Intermediate Hamiltonians for the field of a Gaussian charge

In the continuum in three dimensions, H = −½∇² + V(r) in atomic units, with V(r) = −erf(0.02r)/r. Bound the lowest level E with ℓ = 0 and with ℓ = 1, by splitting off a solvable Coulomb Hamiltonian H₀ and projecting the rest on N functions. Errors, in brackets, are relative to the binding energy.

Bounds are rounded outwards (lower ones down, upper ones up), and the Sturmians' κ and Z in the safe direction. Errors come from the printed numbers.

Write H = H₀ + W with W > 0. By Cauchy–Schwarz, W ≥ Σ|i⟩(B⁻¹)ᵢⱼ⟨j| for any N functions, where Bᵢⱼ = ⟨i|1/W|j⟩. Bazley takes H₀'s lowest eigenstates, so the levels are bounded below by those of an N×N matrix, but capped at the first level of H₀ that is left out. Ritz's upper bound uses ⟨i|W|j⟩ in place of B⁻¹. Integrals and eigenvalues are enclosed in interval arithmetic, and errors are measured from the middle of a validated node count's interval. The tables give that matrix's lowest eigenvalue, the cap, and the resulting bounds.

For ℓ = 0, −0.0191121760 < E < −0.0191121759, and the next level is between −0.0151158 and −0.0151157. The base potential −1.05/r leaves W = 1.05/r − erf(0.02r)/r. H₀'s levels begin −0.55125, −441/3200 and −49/800, and its first two reduced radial functions are r e^(−21r/20) and (1 − 21r/40)r e^(−21r/40). In the first, ⟨1/W⟩ ≈ 1.4192238, whose inverse 0.704611 replaces ⟨W⟩ ≈ 1.07994. For N = 2, with normalized functions, B ≈ [[1.419224, −0.5682172], [−0.5682172, 6.365402]] and B⁻¹ ≈ [[0.730726, 0.0652294], [0.0652294, 0.162922]].
N | matrix's lowest | cap | lower | Ritz | lower, next level
1 | 0.1534 | −441/3200 | −0.138 (622%) | 0.529 (2870%) | −0.138 (813%)
2 | 0.00124 | −49/800 | −0.0613 (221%) | 0.0121 (163%) | −0.0613 (306%)
3 | −0.01583 | −441/12800 | −0.0345 (81%) | −0.0136 (29%) | −0.0345 (128%)
4 | −0.018933 | −0.02205 | −0.0221 (16%) | −0.01839 (3.8%) | −0.0221 (46%)
6 | −0.0191331 | −9/800 | −0.019134 (0.11%) | −0.019098 (0.074%) | −0.015141 (0.17%)
The cap sets the lower bound on E at N = 1, 2, 3 and 4.

The deeper base −1.3/r, tuned for N = 6, has the levels −0.845, −0.21125 and −169/1800. In its lowest state, ⟨1/W⟩ ≈ 0.912088, whose inverse 1.09639 replaces ⟨W⟩ ≈ 1.66744. For N = 2, with normalized functions, B ≈ [[0.912088, −0.355773], [−0.355773, 3.91929]] and B⁻¹ ≈ [[1.13663, 0.103178], [0.103178, 0.264514]].
N | matrix's lowest | cap | lower | Ritz | lower, next level
1 | 0.2514 | −0.21125 | −0.212 (1010%) | 0.823 (4410%) | −0.212 (1300%)
2 | 0.01481 | −169/1800 | −0.0939 (391%) | 0.0305 (260%) | −0.0939 (521%)
3 | −0.01223 | −169/3200 | −0.0529 (177%) | −0.0093 (51%) | −0.0529 (250%)
4 | −0.01792 | −0.0338 | −0.0338 (77%) | −0.0171 (11%) | −0.0338 (124%)
6 | −0.0191283 | −169/9800 | −0.019129 (0.088%) | −0.019101 (0.058%) | −0.0173 (14%)
The cap sets the lower bound on E at N = 1, 2, 3 and 4.

Bound Coulomb states are not complete, but the Sturmians Sₙ, which are r e^(−κr) times Laguerre polynomials orthonormal in the weight 1/r, are. With a base −Z/r, they make H₀ + ½κ² diagonal, with entries κ(n + 1) − Z for n = 0, 1, …. Projecting W on Sₙ/r then proves E ≥ −½κ² if that diagonal plus B⁻¹ is positive, and no omitted entry is negative. Any Z ≥ 1 keeps W positive, and Z is taken about as large as the omitted entries allow. The Ritz column uses its own κ, at which −½κ² is its result. For N = 1, κ = 0.525 and Z = 1.05 give the entries −0.525 and 0, and B⁻¹ ≈ 1.00612 lifts the first to 0.48. For N = 2, κ = 0.35 and Z = 1.05 give the entries −0.7, −0.35 and 0. Then B ≈ [[1.016770, −0.05010822], [−0.05010822, 1.094735]], and the sum [[0.285730, 0.0451188], [0.0451188, 0.565528]] has determinant 0.16.
N | κ | Z | lower | Sturmian Ritz | time
1 | 0.525 | 1.05 | −0.138 (622%) | −0.0109 (43%) | 50 ms
2 | 0.35 | 1.05 | −0.0613 (221%) | −0.0163 (15%) | 0.1 s
3 | 0.263 | 1.05 | −0.0346 (81%) | −0.01831 (4.2%) | 0.3 s
4 | 0.21 | 1.05 | −0.0221 (16%) | −0.01895 (0.85%) | 0.4 s
6 | 0.195510536 | 1.36 | −0.0191121849 (0.000047%) | −0.01911200 (0.00092%) | 0.7 s
From below, six Sturmians beat the best result with six bound states.

For ℓ = 1, −0.0169635067 < E < −0.0169635065, and the next level is between −0.0133383 and −0.0133382. With the base −1.05/r, H₀'s levels begin −441/3200, −49/800 and −441/12800, and its first two reduced radial functions are r²e^(−21r/40) and (1 − 7r/40)r²e^(−7r/20). In the first, ⟨1/W⟩ ≈ 5.18238, whose inverse 0.192962 replaces ⟨W⟩ ≈ 0.253139. For N = 2, with normalized functions, B ≈ [[5.182376, −2.227146], [−2.227146, 16.09694]] and B⁻¹ ≈ [[0.205161, 0.0283857], [0.0283857, 0.0660510]].
N | matrix's lowest | cap | lower | Ritz | lower, next level
1 | 0.05515 | −49/800 | −0.0613 (261%) | 0.116 (784%) | −0.0613 (360%)
2 | −0.00616 | −441/12800 | −0.0345 (103%) | −0.0004 (98%) | −0.0345 (159%)
3 | −0.01570 | −0.02205 | −0.0221 (30%) | −0.0141 (17%) | −0.0221 (66%)
4 | −0.0170202 | −49/3200 | −0.017021 (0.34%) | −0.01680 (0.96%) | −0.0154 (15%)
6 | −0.01696512 | −441/51200 | −0.0169652 (0.010%) | −0.01696291 (0.0035%) | −0.013370 (0.24%)
The cap sets the lower bound on E at N = 1, 2 and 3.

The deeper base −1.4/r, tuned for N = 6, has the levels −0.245, −49/450 and −49/800. In its lowest state, ⟨1/W⟩ ≈ 2.7420886, whose inverse 0.364686 replaces ⟨W⟩ ≈ 0.467478. For N = 2, with normalized functions, B ≈ [[2.74209, −1.07571], [−1.07571, 7.64411]] and B⁻¹ ≈ [[0.385994, 0.0543187], [0.0543187, 0.138464]].
N | matrix's lowest | cap | lower | Ritz | lower, next level
1 | 0.1197 | −49/450 | −0.1089 (542%) | 0.223 (1410%) | −0.1089 (716%)
2 | 0.00748 | −49/800 | −0.0613 (261%) | 0.0164 (197%) | −0.0613 (360%)
3 | −0.01145 | −0.0392 | −0.0392 (131%) | −0.0092 (46%) | −0.0392 (194%)
4 | −0.016105 | −49/1800 | −0.0273 (61%) | −0.0154 (9.2%) | −0.0273 (105%)
6 | −0.0169635797 | −49/3200 | −0.016963580 (0.00043%) | −0.01696325 (0.0015%) | −0.0154 (15%)
The cap sets the lower bound on E at N = 1, 2, 3 and 4.

With Sturmians, the entries are κ(n + 2) − Z. For N = 1, κ = 0.35 and Z = 1.05 give the entries −0.35 and 0, and B⁻¹ ≈ 0.917431 lifts the first to 0.57. For N = 2, κ = 0.263 and Z = 1.05 give the entries −0.524, −0.261 and 0.002. Then B ≈ [[1.146509, −0.1202859], [−0.1202859, 1.294771]], and the sum [[0.356798, 0.0818273], [0.0818273, 0.518939]] has determinant 0.18.
N | κ | Z | lower | Sturmian Ritz | time
1 | 0.35 | 1.05 | −0.0613 (261%) | −0.0106 (38%) | 60 ms
2 | 0.263 | 1.05 | −0.0346 (104%) | −0.0147 (13%) | 0.3 s
3 | 0.21 | 1.05 | −0.0221 (30%) | −0.01639 (3.4%) | 0.4 s
4 | 0.184206 | 1.1 | −0.0169660 (0.015%) | −0.016882 (0.48%) | 0.5 s
6 | 0.18419289 | 1.47 | −0.0169635104 (0.000022%) | −0.016963414 (0.00055%) | 1.0 s
From below, six Sturmians beat the best result with six bound states.